A ground-state bootstrap for a spin-½ chain with XYY, YYX, XZ and ZX terms

Each site n ∈ ℤ has a spin ½, with Pauli matrices Xₙ, Yₙ, Zₙ, and

H = Σₙ [XₙYₙ₊₁Yₙ₊₂ + YₙYₙ₊₁Xₙ₊₂ − 1.5 (XₙZₙ₊₁ + ZₙXₙ₊₁)].

Without a trial state, bound ⟨XₙZₙ₊₂⟩ and the energy per site, e, in every translation-invariant ground state.

Bounds are rounded outwards (lower ones down, upper ones up). Widths and percentages come from the printed bounds.

A ground state is stationary and no local operator A can lower its energy, so ⟨[H, A]⟩ = 0 and ⟨A†[H, A]⟩ ≥ 0. Here

[H, Xₙ] = 2i(−1.5Xₙ₋₁Yₙ − 1.5YₙXₙ₊₁ − Xₙ₋₂Yₙ₋₁Zₙ − Xₙ₋₁ZₙYₙ₊₁ − Yₙ₋₁ZₙXₙ₊₁ − ZₙYₙ₊₁Xₙ₊₂),
[H, Yₙ] = 2i(1.5Xₙ₋₁Xₙ − 1.5Zₙ₋₁Zₙ + 1.5XₙXₙ₊₁ − 1.5ZₙZₙ₊₁ + Yₙ₋₂Yₙ₋₁Zₙ + ZₙYₙ₊₁Yₙ₊₂),
[H, Zₙ] = 2i(1.5Zₙ₋₁Yₙ + 1.5YₙZₙ₊₁ + Xₙ₋₂Yₙ₋₁Xₙ − Yₙ₋₂Yₙ₋₁Yₙ + Xₙ₋₁XₙYₙ₊₁ + Yₙ₋₁XₙXₙ₊₁ + XₙYₙ₊₁Xₙ₊₂ − YₙYₙ₊₁Yₙ₊₂).

A semidefinite program over locally translation-invariant density matrices on four spins gives only ⟨XₙZₙ₊₂⟩ ≥ −1. Each line adds one equation, or the real part of one inequality, rescaled and with its strings translated to the origin. It was picked for its gain and brevity, from up to 12 violated ones tried at that step. Its value at the previous optimum and the program's new bound follow.
- A = Y₁ − Y₂ + 2iX₁Z₂: ⟨15X₁Z₂ + 3Z₁X₂ + 12X₁Z₃ − 14X₁Y₂Y₃ − 4Y₁X₂Y₃ − 6Y₁Y₂X₃ − 4X₁Y₃Y₄⟩ ≥ 0 (was −12.00), and now ⟨XₙZₙ₊₂⟩ ≥ −0.855.
- A = Y₁X₂: ⟨3X₁ − 2Z₁X₂ − 2X₁Z₃ + 3X₁X₂X₃ − 3Y₁Y₂X₃ − 3Z₁Z₂X₃ + 2Y₁Y₂Z₃X₄ − 2Y₁Z₂Y₃X₄⟩ = 0 (was 4.56), and now ⟨XₙZₙ₊₂⟩ ≥ −0.767.
- A = X₁Y₂: ⟨3X₁ − 2X₁Z₂ − 2Z₁X₃ + 3X₁X₂X₃ − 3X₁Y₂Y₃ − 3X₁Z₂Z₃ − 2X₁Y₂Z₃Y₄ + 2X₁Z₂Y₃Y₄⟩ = 0 (was 1.33), and now ⟨XₙZₙ₊₂⟩ ≥ −0.753.
- A = Y₁ + Y₂ + 2iZ₁Z₂: ⟨21X₁Z₂ − 12Y₁Y₂ + 21Z₁X₂ − 12Z₁Z₃ − 10X₁Y₂Y₃ − 10Y₁Y₂X₃ + 4Y₁Y₂Z₄ + 4Z₁Y₃Y₄⟩ ≥ 12 (was 9.30), and now ⟨XₙZₙ₊₂⟩ ≥ −0.745.

Starting afresh from ⟨XₙZₙ₊₂⟩ ≤ 1:
- A = Y₁ − 2Y₂ − 2iX₁Z₂: ⟨21X₁Z₂ + 9Z₁X₂ − 18X₁Z₃ − 17X₁Y₂Y₃ + 4Y₁X₂Y₃ − 9Y₁Y₂X₃ + 8X₁Y₃Y₄⟩ ≥ 0 (was −18.00), and now ⟨XₙZₙ₊₂⟩ ≤ 0.797.
- A = Y₁X₂: ⟨3X₁ − 2Z₁X₂ − 2X₁Z₃ + 3X₁X₂X₃ − 3Y₁Y₂X₃ − 3Z₁Z₂X₃ + 2Y₁Y₂Z₃X₄ − 2Y₁Z₂Y₃X₄⟩ = 0 (was −2.22), and now ⟨XₙZₙ₊₂⟩ ≤ 0.762.
- A = Y₁ − Y₂ − iX₁Z₂: ⟨6X₁Z₂ + 3Z₁X₂ − 6X₁Z₃ − 5X₁Y₂Y₃ + 2Y₁X₂Y₃ − 3Y₁Y₂X₃ + 2X₁Y₃Y₄⟩ ≥ 0 (was −0.43), and now ⟨XₙZₙ₊₂⟩ ≤ 0.740.
- A = Z₁Y₂: ⟨3Z₁ − 2X₁X₂ − 2X₁X₃ + 2Y₁Y₃ − 3Z₁X₂X₃ − 3Z₁Y₂Y₃ + 3Z₁Z₂Z₃ − 2X₁Y₂X₃Y₄ + 2Y₁Y₂Y₃Y₄ − 2Z₁Z₂Y₃Y₄⟩ = 0 (was −1.92), and now ⟨XₙZₙ₊₂⟩ ≤ 0.730.

Starting afresh from e ≤ 2.662:
- A = Y₁ + Y₂ + 2iZ₁Z₂: ⟨21X₁Z₂ − 12Y₁Y₂ + 21Z₁X₂ − 12Z₁Z₃ − 10X₁Y₂Y₃ − 10Y₁Y₂X₃ + 4Y₁Y₂Z₄ + 4Z₁Y₃Y₄⟩ ≥ 12 (was −44.14), and now e ≤ 0.363.
- A = 2X₂ + iX₁Y₂: ⟨21X₁Z₂ + 15Z₁X₂ − 12X₁X₃ − 22X₁Y₂Y₃ + 8X₁Z₂X₃ − 18Y₁Y₂X₃ + 8Z₁X₂X₃⟩ ≥ 12 (was −14.49), and now e ≤ 0.057.
- A = Y₁X₂ − Z₁Y₂: ⟨3X₁Z₂ + 3Y₁Y₂ + 9Z₁X₂ + 3X₁X₃ + 3Z₁Z₃ − 5X₁Y₂Y₃ − 2X₁Z₂X₃ − 5Y₁Y₂X₃ − 2Z₁X₂X₃ − 2Y₁Y₂Z₄⟩ ≥ 0 (was −8.80), and now e ≤ −0.284.

The state may be averaged over complex conjugation and over the Pauli strings that commute with H, which settles many equations. With the remaining ones that fit the window (for single strings A within it), and the inequalities of all A on k adjacent spins, the bounds are as follows. Widths are those of e, relative to the estimate |e| ≈ 2.61099 from the trial state below.

spins | k | equations | ⟨XₙZₙ₊₂⟩ | e | width / |e| | time
3 | 1 | 1 | −1 to 1 | −3.250 to 0.001 | 125% | 0.05 s
4 | 2 | 5 | −0.609 to 0.598 | −2.660 to −0.858 | 69% | 0.1 s
5 | 3 | 22 | −0.275 to 0.393 | −2.647 to −1.546 | 42% | 2 s
6 | 3 | 94 | −0.107 to 0.294 | −2.617 to −1.664 | 36% | 29 s

A matrix-product state of bond dimension 32 has ⟨XₙZₙ₊₂⟩ = 0.0887 and proves e ≤ −2.61099. On five spins:

conditions | ⟨XₙZₙ₊₂⟩
equations only | −0.670 to 0.670
equations, k = 1 | −0.670 to 0.662
equations, k = 2 | −0.495 to 0.504
equations, k = 3 | −0.275 to 0.393
e ≤ −2.61099 only | 0.007 to 0.238
equations, k = 3, e ≤ −2.61099 | 0.076 to 0.164

The interval from commutators, of width 0.668, is 2.9 times wider than the one from the trial energy, of width 0.231. On five spins positivity alone gives e ≥ −2.647, and commutators add nothing to these digits. Without a trial state, the best bounds are −0.107 ≤ ⟨XₙZₙ₊₂⟩ ≤ 0.294 and −2.617 ≤ e ≤ −1.664. They come from the first table's row for six spins. The programs' certificates are not printed.